Josephson array at offset charge 1/2 on the triangular lattice: moment bootstrap

On the infinite triangular lattice, each site has a phase θ and an integer charge n = −i∂/∂θ. A site has 6 neighbours. With ν = n − 1/2 and θ_ij = θ_i − θ_j,
H = ½ Σ ν_i² + (1/8) Σ_⟨ij⟩ ν_i ν_j − (1/8) Σ_⟨ij⟩ cos θ_ij.
Bound the ground-state energy per site, e.

Bounds and proved ranges are rounded outwards (lower ends down, upper ends up). Gaps come from the rounded bounds.

A first lower bound is an uncertainty relation. Let C + iS = (1/8) Σ_j exp i(θ − θ_j) around a site, so that C² + S² ≤ 9/16. For A = ν − i(3/2)S, A†A ≥ 0 reads ν² ≥ (3/2)C − (9/4)S². Using 2ν_i ν_j ≥ −ν_i² − ν_j², a site's energy is at least (1/8)ν² − ½C ≥ (9/32)C² − (5/16)C − 81/512, so e ≥ −0.246. Using instead ν² ≥ 1/4 and C ≤ 3/4 gives −11/32.

Trial states give the upper bounds −0.0071 from a mean-field product with ⟨n⟩ = 0.50 and |⟨exp iθ⟩| = 0.67; −0.0166 from a product of clusters of 4 sites.

The bootstrap works with the moments of a large periodic lattice's ground state, which stays a ground state when averaged over the space group, complex conjugation, the global phase and (θ, ν) → (−θ, −ν). Let 1 be a neighbour of site 0, and average over the choices. Products are Weyl-ordered. Then
e = ½⟨ν²⟩ + (3/8)⟨ν₀ν₁⟩ − (3/8)⟨cos(θ₀ − θ₁)⟩.
Minimizing this under constraints that the ground state obeys gives a lower bound. For any operators O, the matrix ⟨O†O′⟩ is positive (positivity), and ⟨[H, O]⟩ = 0 (stationarity). As no O can lower the energy, the matrix G(O, O′) = ½⟨O†[H, O′] + O′†[H, O]⟩ is positive too (stability). For example,
G(ν, ν) = (3/8)⟨cos(θ₀ − θ₁)⟩
G(exp(iθ), exp(iθ)) = 1/2

The first rung is positivity for the operators 1, ν₀, and ν_j and exp ±iθ_0j for the 6 neighbours j of site 0. Later rungs add stationarity and stability, which grow with the moments in use, and these groups of operators (not counting any that the first rung has):
phases (19 operators): exp iθ within two steps
far (60 operators): ν and exp iθ_ij on bonds with an end within one step
two-step (54 operators): exp iθ_ik for two-step paths ijk that contain site 0
doubles (12 operators): exp 2iθ_ij on bonds at site 0
kicks (38 operators): exp iθ_i times 1, ν_i, ν_j or exp iθ_ij on the same bonds
currents (24 operators): ν_i exp ±iθ_ij there
integers: ⟨O†N(N − 1)O′⟩ is positive for phase factors O, as N = n₀ or n₀ + n_j is a whole number
Each dual certificate is checked in interval arithmetic. Its residual is controlled by a priori bounds from ⟨ν²⟩ ≤ 4.8, which holds because e is at most the energy of n = 0.

Each row keeps the earlier constraints. Where there was a choice, the first column shows the gap that each candidate would leave, and the best was taken. Gaps to −0.0166 are relative to the best trial state's gain over the state n = 0, which is 7/32 + 0.0166 ≈ 0.2354.
gap if added | added | moments | largest matrix | e ≥ | gap | seconds (other candidates excluded)
– | first rung | 11 | 20 | −0.1174 | 43% | 0.02
phases 43%, far 40%, two-step 36%, doubles 33%, kicks 27%, currents 28%, integers 40%, stationarity 43%, stability 43% | kicks | 33 | 38 | −0.0807 | 27% | 0.04
phases 26%, far 26%, two-step 27%, doubles 27%, currents 27%, integers 25%, stationarity 27%, stability 26% | integers | 76 | 38 | −0.0751 | 25% | 0.06
phases 23%, far 23%, two-step 24%, doubles 25%, currents 22%, stationarity 25%, stability 24% | currents | 79 | 44 | −0.0691 | 22% | 0.08
phases 21%, far 17%, two-step 18%, doubles 21%, stationarity 22%, stability 22% | far | 208 | 104 | −0.0557 | 17% | 0.2
phases 17%, two-step 16%, doubles 16%, stationarity 16%, stability 17% | two-step | 420 | 146 | −0.0535 | 16% | 0.7
phases 16%, doubles 15%, stationarity 16%, stability 16% | doubles | 456 | 158 | −0.0526 | 15% | 0.9
phases 15%, stationarity 15%, stability 15% | stationarity | 456 | 158 | −0.0523 | 15% | 0.9
phases 15%, stability 15% | stability | 1000 | 158 | −0.0519 | 15% | 5
– | phases | 1064 | 158 | −0.0519 | 15% | 4
The last rung has 44 stationarity equations. Its gap is 20% without integers, 20% without currents, 18% without far, 16% without two-step, 16% without doubles and still 15% without any one of stationarity, stability, kicks or phases.

Some optimal moments of the first and last rungs follow. They are uncertified, and quantities at an optimum use their unrounded values. Extremizing a moment on the last rung, with the energy held below the best trial state's, proves a range for it. A dash marks a first-rung moment that isn't in e, or a range that wasn't calculated.
moment | first rung | last rung | proved range
⟨ν²⟩ | 0.17 | 0.32 | 0.26 to 0.50
⟨cos(θ₀ − θ₁)⟩ | 0.51 | 0.51 | 0.31 to 0.59
⟨ν₀ν₁⟩ | −0.03 | −0.06 | −0.13 to 0.01
⟨cos(2θ₀ − 2θ₁)⟩ | – | 0.055 | –
In all, −0.0519 ≤ e ≤ −0.0166. Fitted to the last rung's moments, the operator A ≈ ν₀ − 0.22i Σ_j sin θ_0j + 0.093i Σ_j sin 2θ_0j has ⟨A†A⟩ = 0.017 before rounding, against 0.32 for its first term alone, so its square is a nearly tight constraint.

With kicks, integers, currents, far and two-step added, at other Josephson couplings:
factor | e ≥ | trial state's e | ⟨ν²⟩
1/4 | 0.062 | 0.089 | 0.249 to 0.344
1/2 | 0.030 | 0.061 | 0.24 to 0.41
2 | −0.267 | −0.219 | 0.28 to 0.79
4 | −0.783 | −0.721 | 0.43 to 1.18